Frustrating spins 1/2 and 1 on a triakis tetrahedron

Sites 1, 3, 5, 8 have spin s = 1/2; sites 2, 4, 6, 7 have spin s = 1. H = Σ J Sᵢ·Sⱼ over 18 bonds:
J = 1 on 1–2, 1–4, 1–7, 2–3, 2–8, 3–4, 3–6, 4–5, 5–6, 5–7, 6–8, 7–8
J = x on 2–4, 2–6, 2–7, 4–6, 4–7, 6–7
As x rises from 0, bound the first point x* at which the ground state's total spin changes.

Bounds are rounded outwards (lower ones down, upper ones up), and the intercepts and slopes of the states' lines are rounded up. Percentages come from the printed bounds.

Write H = A + xB. For x ≤ 0, Lieb–Mattis applies to the sublattices {1,3,5,8} and {2,4,6,7}, of spins 4×1/2 = 2 and 4×1 = 4, so S = 2. Let E be the lowest energy with S = 2, and F that of the other 6 sectors. Certified diagonalization (<0.1 s) gives, at x = 0:
S | multiplets | energy ≥ | slope ⟨B⟩ ≤
0 | 30 | −5.206 | −1.407
1 | 72 | −6.466 | 1.688
2 | 76 | −7.870 | 5.719
3 | 52 | −5.503 | 5.791
4 | 24 | −2.373 | 5.878
5 | 7 | 1.499 | 6.001
The one sector left out has energy ≥ 5.999.

Split B into solvable pieces, with S(…) summing spins:
  0.5 S(2,4,6,7)² ≥ 0
Subtract the squares' s(s+1) terms, 2×2 = 4. So B ≥ −4. By Weyl, F ≥ −6.466 − 4x while E's state at x = 0 gives E ≤ −7.869 + 5.719x, so x* ≥ 1.403/9.719 ≥ 0.144.

E and F are concave, so they lie above their chords and below their states' lines ⟨A⟩ + x⟨B⟩. The spin holds while one of E's lines is under F's chords, and has changed once one of F's lines is under E's chords. A coarse scan first finds the spin changed at x = 0.5, so start there.
x = 0.5: E ≥ −5.1 with line −7.714 + 5.23x, and F ≥ −5.989 (S = 0) with line −5.102 − 1.772x.
  −7.869 + 5.719x minus F's chord is −1.403 at 0 and 0.9795 at 0.5, so x* ≥ 0.5×1.403/2.3825 ≥ 0.294.
  S = 1's line from x = 0, −6.465 + 1.688x, minus E's chord is 1.405 at 0 and −0.521 at 0.5, so x* ≤ 0.5×1.405/1.926 ≤ 0.365.
x = 0.35: E ≥ −5.905 with line −7.818 + 5.469x, and F ≥ −5.913 (S = 1) with line −6.413 + 1.434x.
  −7.818 + 5.469x minus F's chord is −1.352 at 0 and 0.00915 at 0.35, so x* ≥ 0.35×1.352/1.36115 ≥ 0.3476.
  −6.413 + 1.434x minus E's chord is 1.457 at 0 and −0.0061 at 0.35, so x* ≤ 0.35×1.457/1.4631 ≤ 0.3486.

So 0.3476 ≤ x* ≤ 0.3486. The width is 0.29% of the lower end, and Weyl's bound reached 41% of that end. To first order in x, S = 1 would cross at (−6.466 + 7.87)/(5.719 − 1.688) ≈ 0.348. Classical spins start to cant near 0.333. Further diagonalization finds a ground state with S = 1 at x = 0.35; S = 0 at x = 0.5, 1, 1.5, 2, 3, 5 and 10.